Lowest level of a decomino with repulsive and attractive walls

· A · · ·
B C D E ·
F G H I J

In the union of these 10 unit squares, a particle has the energy ∫|∇ψ|² + ∮αψ², so that ∂ψ/∂n + αψ = 0 on the boundary. Here α = −1 along the left of A and the top of J; and α = 0.5 on every other wall. Bound the lowest eigenvalue λ, in the continuum, and decide its sign. How does λ respond to a change of one wall?

Bounds are rounded outwards (lower ones down, upper ones up). Gaps come from the printed numbers.

A constant ψ gives λ ≤ (0.5×14 − 1×2)/10 = 1/2. Along a straight run of squares, the energy per unit probability is at least the lowest level of an interval with the same length and end coefficients.

direction | runs | length | α at the ends | level ≥
along x | A | 1 | −1, 0.5 | −1.1833
along x | BCDE | 4 | 0.5, 0.5 | 0.1850
along x | FGHIJ | 5 | 0.5, 0.5 | 0.1386
along y | ACG | 3 | 0.5, 0.5 | 0.2644
along y | BF, DH, EI | 2 | 0.5, 0.5 | 0.4267
along y | J | 1 | −1, 0.5 | −1.1833

No square's two runs are cheaper than J's, so slicing gives λ ≥ −1.0447.

From above, try a piecewise bilinear ψ with these corner values:

 · 19  8  ·  ·  ·
 5 13 11  9  6  ·
 7  9 11 11 14 20
 5  7  8  9 11  8

Summed over A to J, ∫|∇ψ|² = (348 + 192 + 40 + 16 + 186 + 48 + 52 + 40 + 76 + 432)/6 = 715/3 and ∫ψ² = (6006 + 2688 + 4372 + 3976 + 3684 + 1788 + 2782 + 3442 + 4594 + 6516)/36 = 9962/9. The integral of ψ² is 551 where α = −1 and 3808/3 where α = 0.5. So λ ≤ 1449/4981 ≤ 0.2910.

Hersch's method gives each shared edge its own number p, and adds p∫ψ² over that edge to the energy on one side and −p∫ψ² on the other, which changes nothing in total. Each square then separates into intervals with these Robin coefficients at their ends (α at walls), and λ is at least the lowest square's level. The table gives each interval's two coefficients and its ground state, with rounded constants and coordinates measured within the square, and adds up the exact levels, each rounded down.

square | x ends: ground state | y ends: ground state | level ≥
A | (−1, 0.5): cosh(1.09(1−x) + 0.50) | (0.88, 0.5): cos(1.10y − 0.67) | −1.1833 + 1.2116 = 0.0283
B | (0.5, −0.81): cosh(0.890x + 0.64) | (0.39, 0.5): cos(0.909y − 0.41) | −0.7930 + 0.8254 = 0.0324
C | (0.81, 0.4): cos(1.03x − 0.66) | (0.3, −0.88): cosh(1.02y + 0.30) | 1.0687 − 1.0309 = 0.0378
D | (−0.4, −0.13): cosh(0.759(1−x) − 0.17) | (0.17, 0.5): cos(0.783y − 0.21) | −0.5761 + 0.6123 = 0.0362
E | (0.13, 0.5): cos(0.755x − 0.17) | (−0.67, 0.5): cosh(0.731(1−y) + 0.84) | 0.5703 − 0.5343 = 0.0360
F | (0.5, −0.25): cos(0.340x − 0.97) | (0.5, −0.39): sinh(0.286y + 0.65) | 0.1153 − 0.0821 = 0.0332
G | (0.25, −0.21): sinh(0.111x + 0.48) | (0.5, −0.3): sin(0.216y + 0.41) | −0.0124 + 0.0468 = 0.0344
H | (0.21, −0.32): cosh(0.429x + 0.54) | (0.5, −0.17): cos(0.469y − 0.82) | −0.1839 + 0.2203 = 0.0364
I | (0.32, −0.88): cosh(1.01x + 0.33) | (0.5, 0.67): cos(1.03y − 0.45) | −1.0203 + 1.0593 = 0.0390
J | (0.88, 0.5): cos(1.10x − 0.67) | (0.5, −1): cosh(1.09y + 0.50) | 1.2116 − 1.1833 = 0.0283

Hence λ ≥ 0.0283, set by A and J. Subdividing tightens this. Each row below uses the optimal p on its grid for the lower bound, and Rayleigh–Ritz with piecewise biquadratic functions for the upper one. The best trial state's kinetic energy is 0.589. Graded parts grow as 1:3:5:… from both ends.

parts per side | numbers p | functions | lower | upper | gap/kinetic energy | time
1 | 12 | 57 | 0.0321 | 0.1505 | 20% | 8 ms
2 equal | 64 | 193 | 0.0822 | 0.1353 | 9.0% | 20 ms
4 graded | 288 | 705 | 0.1121 | 0.1268 | 2.5% | 30 ms
8 graded | 1216 | 2689 | 0.1213 | 0.1252 | 0.66% | 0.1 s
16 graded | 4992 | 10497 | 0.12393 | 0.12493 | 0.17% | 0.5 s

The attraction is too weak to pull λ below zero, which the printed certificate is the first to prove.

With a single wall changed, the same two methods give these enclosures of λ, for seven of the ten walls.

wall | α | lower | upper
top of J | −1 → 0 | 0.2063 | 0.2081
left of A | −1 → 0 | 0.1897 | 0.1917
top of B | 0.5 → 0 | 0.0902 | 0.0917
right of J | 0.5 → 0 | −0.2117 | −0.2094
top of DE | 0.5 → 0 | 0.0615 | 0.0632
bottom of FGHIJ | 0.5 → 0 | −0.1178 | −0.1158
top of A | 0.5 → 0 | −0.1673 | −0.1650